Inner projections for Hooke's atom

Two electrons in ℝ³ have H = ½(p₁² + p₂² + r₁² + r₂²) + V in oscillator units, with V = 3/r at distance r. In atomic units that is ω = 1/9. E is the lowest level with relative angular momentum 2 (a singlet) and an unexcited centre of mass.

Bounds are rounded outwards (lower ones down, upper ones up). Gaps come from the printed numbers.

Write the state as f(r) times the free r² exp(−r²/4). On f, H = 5 + K + V, and means ⟨…⟩ have the weight r⁶ exp(−r²/2). Here Krᵏ = k rᵏ − k(k + 5) rᵏ⁻², so Kr = −6/r + r and Kr² = −14 + 2r². Its levels are 0, 2, 4, … ⟨Krᵏ⟩ = 0 and ⟨r⟩ = μ = (16/5)√(2/π) ≈ 2.553231 give ⟨r⁻¹⟩ = (1/6)μ, ⟨r²⟩ = 7, ⟨r³⟩ = 8μ, ⟨r⁴⟩ = 63 and ⟨r⁵⟩ = 80μ.

Schwarz's inequality gives V ≥ |g⟩⟨g|/⟨g²/V⟩ for any g. Choosing g = (K − ε)f makes this weaker repulsion solvable: it lifts as many of K's levels above ε as the quadratic form G = ⟨fg⟩ + ⟨g²/V⟩ has negative directions. Try f = 1 + (1/2)r, with Kf = −3/r + (1/2)r and 1/V = r/3:
⟨f²⟩ = ⟨1 + r + (1/4)r²⟩ = 1 + μ + 7/4 = 11/4 + μ
⟨f Kf⟩ = ⟨−3/r − 3/2 + (1/2)r + (1/4)r²⟩ = −(1/2)μ − 3/2 + (1/2)μ + 7/4 = 1/4
⟨rf²⟩ = ⟨r + r² + (1/4)r³⟩ = μ + 7 + 2μ = 7 + 3μ
⟨rf Kf⟩ = ⟨−3 − (3/2)r + (1/2)r² + (1/4)r³⟩ = −3 − (3/2)μ + 7/2 + 2μ = 1/2 + (1/2)μ
⟨r(Kf)²⟩ = ⟨9/r − 3r + (1/4)r³⟩ = (3/2)μ − 3μ + 2μ = (1/2)μ.
So G ≈ 0.67554 − 6.4876ε + 4.8866ε², negative from 0.114 to 1.214. Hence E − 5 ≥ 1.213. This f has the exact cusp, so (K + V)f = 3/2 + (1/2)r, with mean 1.21464 and variance 0.00107. Temple's bound with the free level 2 is 1.213.

At ε = 1.214, one level must be lifted:
f = 1 + 0.52r + 0.012r²
g = −3.12/r − 1.382 − 0.11128r + 0.009432r²
⟨fg⟩ ≈ ⟨−3.12/r − 3.0044 − 0.86736r − 0.0650176r² + 0.00356928r³ + 0.000113184r⁴⟩ ≈ −6.92174
⟨g²/V⟩ ≈ ⟨3.2448/r + 2.87456 + 0.868104r + 0.0829074r² − 0.00456227r³ − 0.000699729r⁴ + 0.0000296542r⁵⟩ ≈ 6.92095.
G ≈ −0.00079 < 0, so E − 5 ≥ 1.214. Bazley's projection on 1, 2, 4, 8 and 16 of K's eigenfunctions gives 1.174, 1.2069, 1.2128, 1.21393 and 1.214103.

Building f from the first n of 1, r, r², …, with Rayleigh–Ritz in the same, encloses E − 5. Gaps are relative to V's shift of this level, about 1.21.
n | lower | upper | gap | time
2 | 1.21402 | 1.21419 | 0.014% | 7 ms
3 | 1.2141312 | 1.2141325 | 0.00011% | 10 ms
4 | 1.214132224 | 1.214132252 | 2.3×10⁻⁶% | 10 ms
So 6.214132224 ≤ E ≤ 6.214132252.